Onsager's bound for 13 ions in an anisotropic harmonic trap

13 classical point ions move in three dimensions, each of charge q = 1. A pair at distance r has the energy qq′/r, and the trap gives each particle (x² + 4y² + 4z²)/2. Enclose the lowest energy E₀.

Bounds are rounded outwards (lower ones down, upper ones up), and the balanced spring constants down. Gaps come from the printed bounds.

Onsager's idea is to smear each charge over a ball of radius a. By Newton's theorem that can only lower the repulsions, and it adds the self-energy 3q²/(5a). The result is a charged fluid, whose energy is convex in its density, so it can't lie below the fluid's equilibrium.

The fluid. A uniform ellipsoid with charge Q = 13 cancels the trap if its semi-axes have the product 3Q/9 = 13/3 and its depolarizing factors are 1/9, 4/9 and 4/9. The semi-axes X, Y, Z = 3.351, 1.1372, 1.1372 balance spring constants of 0.9999, 3.9997, 3.9997, just below the true ones, which keeps the bound valid. Its energy is 0.9Q² R_F(X², Y², Z²) = 152.1 × 0.553185 ≈ 84.139, with Carlson's elliptic integral.

Smearing also raises a particle's trap energy by (9/10)qa². The two costs are least at a³ = (1/3)q, when the ball has the fluid's density, and then total 0.9q²/a. So a = 0.6934, and with the unrounded a each particle costs 1.29802. Subtracting 16.874 gives E₀ ≥ 67.265.

The best of 300 numerical descents gives 67.265 ≤ E₀ ≤ 67.831. Smearing adds 1.250 to each of its second moments Σqx², which the table compares with the fluid's.
axis | fluid's edge | farthest particle | fluid's moment | crystal's | smeared crystal's
x | 3.35 | 2.62 | 29.20 | 27.57 | 28.82
y | 1.14 | 0.69 | 3.362 | 2.250 | 3.500
z | 1.14 | 0.65 | 3.362 | 2.162 | 3.412

Overlapping balls account for 9.5% of the gap (uncertified, from unrounded values): 27 pairs within 1.39, the closest at 1.03. The rest is the smeared crystal's energy above the fluid's. Relative to the correlation energy, 16.31, by which the crystal undercuts the 84.139 of the fluid, the gap is 3.5%. Other shapes, each at its best size, do no better:
smearing | lower bound | gap
hollow spheres | 66.42 | 8.7%
Gaussian clouds | 66.69 | 7.0%

By the virial theorem the trap holds a third of E₀, so in any ground state its energy is between 22.421 and 22.611.